Casimir bounds for a Heisenberg magnet on an infinite decorated chain of three sites per cell

Site i has spin sᵢ and spin vector Sᵢ (ħ = 1). H is the sum of h over all shifts of the site numbers by multiples of 3. Enclose the ground-state energy per cell, e₀, for
  (a) h = 3S₁·S₂ + 2S₁·S₃ + 2S₁·S₄ + 2S₂·S₄ + S₂·S₆, with all spins 1/2
  (b) h = 3S₁·S₂ + 2S₁·S₃ + 2S₁·S₄ + S₂·S₄ + 3S₂·S₆, with all spins 1/2
  (c) h = 5S₁·S₂ + 2S₁·S₃ + 2S₁·S₄ + 2S₂·S₄ + 4S₂·S₆, with all spins 1/2

Bounds are rounded outwards (lower ones down, upper ones up). Percentages come from the rounded numbers as printed.

(a) Giving each term its own lowest eigenvalue, e₀ ≥ −15/2. Larger blocks can do better, and the addition of angular momenta solves some of them. Translates of a term count as the same term.

If the spins of two groups of sites add up to p ≥ q, the scalar product of their spin vectors is at least −q(p + 1). Allowing stars (a site with some of its neighbours), write h as the sum of the left sides in
  S₁·(S₂ + S₃) ≥ −(1/2)·2 = −1
  S₄·(S₁ + S₂ + S₅ + S₆ + S₇) ≥ −(1/2)·(7/2) = −7/4
  S₂·(S₁ + S₄ + S₆) ≥ −(1/2)·(5/2) = −5/4
The shared terms add up: 1 + 1 + 1 = 3 for S₁·S₂; 1 + 1 = 2 for S₁·S₃, S₂·S₄; 1·2 = 2 for S₁·S₄. So e₀ ≥ −4.

Over all pairs of a group with total spin S, Σ Sᵢ·Sⱼ = [S(S+1) − Σ sᵢ(sᵢ+1)]/2. Allowing fully connected groups, write h as the sum of the left sides in
  S₁·(S₂ + S₃) ≥ −1
  (1/3)S₄·(S₁ + S₅ + S₆ + S₇) ≥ −(1/3)·(1/2)·3 = −1/2
  (1/3)S₂·(S₁ + S₆) ≥ −(1/3)·(1/2)·2 = −1/3
  (4/3)[S₁·S₂ + S₁·S₄ + S₂·S₄] ≥ (4/3)(3/4 − 3·(3/4))/2 = −1
  (2/3)[S₂·S₄ + S₂·S₆ + S₄·S₆] ≥ (2/3)(3/4 − 3·(3/4))/2 = −1/2
Here 1 + 1/3 + 1/3 + 4/3 = 3 for S₁·S₂; 1 + 1/3 + 2/3 = 2 for S₁·S₃; (1/3)·2 + 4/3 = 2 for S₁·S₄; 1/3 + 2/3 = 1 for S₂·S₆; 4/3 + 2/3 = 2 for S₂·S₄. So e₀ ≥ −10/3 ≥ −3.3334. Allowing bipartite blocks (two groups with every bond between them) gains nothing.

For an upper bound, take the state, repeated every six sites, with
  S₁ + S₆ (spin 1) and S₂ + S₃ (spin 1) coupled to spin 0, with scalar product −2
  the singlet S₄·S₅ = −3/4
In a group of sites at its largest spin p, Sᵢ acts as sᵢ/p times the group's spin, and an inner bond gives sᵢsⱼ. A bond between separate factors of the state gives ⟨Sᵢᶻ⟩⟨Sⱼᶻ⟩. Two cells give e₀ ≤ [3·(−1/2) + 2·(−1/2) − 1/2 + 3·(−3/4)]/2 = −21/8 = −2.625.

Hence −3.3334 ≤ e₀ ≤ −2.625, a gap of 27% of the trial energy's depth below the spectrum's mean (at 0). A ring of 12 sites gives −2.815 (uncertified).

(b) Term by term, e₀ ≥ −33/4.

Allowing stars, write h as the sum of the left sides in
  S₄·(S₁ + S₂ + S₅ + S₆ + S₇) ≥ −7/4
  2S₂·(S₁ + S₆) ≥ −2·(1/2)·2 = −2
  S₆·(S₂ + S₄) ≥ −1
Here 1·2 = 2 for S₁·S₄; 1 + 2 = 3 for S₁·S₂; 1 + 1 = 2 for S₁·S₃; 2 + 1 = 3 for S₂·S₆. So e₀ ≥ −19/4 = −4.75.

Allowing fully connected groups, write h as the sum of the left sides in
  S₄·(S₁ + S₅ + S₆ + S₇) ≥ −(1/2)·3 = −3/2
  2S₂·(S₁ + S₆) ≥ −2
  S₂·S₄ + S₂·S₆ + S₄·S₆ ≥ (3/4 − 3·(3/4))/2 = −3/4
Here 1·2 = 2 for S₁·S₄; 1 + 2 = 3 for S₁·S₂; 1 + 1 = 2 for S₁·S₃; 2 + 1 = 3 for S₂·S₆. So e₀ ≥ −17/4 = −4.25. Allowing bipartite blocks gains nothing.

For an upper bound, take the state, repeated every six sites, with
  S₄ + S₉ (spin 1) and S₅ + S₇ (spin 1) coupled to spin 0, with scalar product −2
  the singlet S₂·S₆ = −3/4
Two cells give e₀ ≤ [2·(−1/2) + 3·(−3/4) + 3·(−1/2) + 2·(−1/2) + 1/4 + 3·(−1/2)]/2 = −7/2 = −3.5.

Hence −4.25 ≤ e₀ ≤ −3.5, a gap of 21% of the trial energy's depth below the spectrum's mean (at 0). A ring of 12 sites gives −3.962.

(c) Term by term, e₀ ≥ −45/4.

Allowing stars, write h as the sum of the left sides in
  (1/2)S₄·(S₂ + S₅ + S₆) ≥ −(1/2)·(1/2)·(5/2) = −5/8
  S₄·(S₁ + S₂ + S₅ + S₆ + S₇) ≥ −7/4
  3S₂·(S₁ + S₆) ≥ −3·(1/2)·2 = −3
  (1/2)S₂·(S₁ + S₄ + S₆) ≥ −5/8
  (1/2)S₆·(S₂ + S₄) ≥ −(1/2)·(1/2)·2 = −1/2
Here 1/2 + 1 + 1/2 = 2 for S₂·S₄, S₁·S₃; 1/2 + 1 + 3 + 1/2 = 5 for S₁·S₂; 1·2 = 2 for S₁·S₄; 3 + 1/2 + 1/2 = 4 for S₂·S₆. So e₀ ≥ −13/2 = −6.5.

Allowing fully connected groups, write h as the sum of the left sides in
  (1/2)S₁·(S₂ + S₃) ≥ −1/2
  (1/2)S₄·(S₁ + S₅ + S₆ + S₇) ≥ −(1/2)·(1/2)·3 = −3/4
  3S₂·(S₁ + S₆) ≥ −3
  S₁·S₂ + S₁·S₄ + S₂·S₄ ≥ −3/4
  S₂·S₄ + S₂·S₆ + S₄·S₆ ≥ −3/4
Here 1/2 + 1/2 + 3 + 1 = 5 for S₁·S₂; 1/2 + 1/2 + 1 = 2 for S₁·S₃; (1/2)·2 + 1 = 2 for S₁·S₄; 3 + 1 = 4 for S₂·S₆; 1 + 1 = 2 for S₂·S₄. So e₀ ≥ −23/4 = −5.75. Allowing bipartite blocks gains nothing.

For an upper bound, take the state, repeated every six sites, with
  S₁ + S₆ (spin 1) and S₂ coupled to spin 1/2 down, with scalar product −1 and ⟨S₁ᶻ⟩ = ⟨S₆ᶻ⟩ = −1/3, ⟨S₂ᶻ⟩ = 1/6
  S₄ + S₉ (spin 1) and S₅ coupled to spin 1/2 up, with scalar product −1 and ⟨S₄ᶻ⟩ = ⟨S₉ᶻ⟩ = 1/3, ⟨S₅ᶻ⟩ = −1/6
The moments follow from a rule: if spins p and q are coupled to total spin S with Sᶻ = S, the first has the mean z component [S(S+1) + p(p+1) − q(q+1)]/(2S + 2). Two cells give e₀ ≤ [5·(−1/2) + 2·(−1/3)·(1/3) + 2·(−1/3)·(1/3) + 2·(1/6)·(1/3) + 4·(−1/2) + 5·(−1/2) + 2·(1/3)·(−1/3) + 2·(1/3)·(−1/3) + 2·(−1/6)·(−1/3) + 4·(−1/2)]/2 = −29/6 ≤ −4.8333.

Hence −5.75 ≤ e₀ ≤ −4.8333, a gap of 19% of the trial energy's depth below the spectrum's mean (at 0). A ring of 12 sites gives −5.214.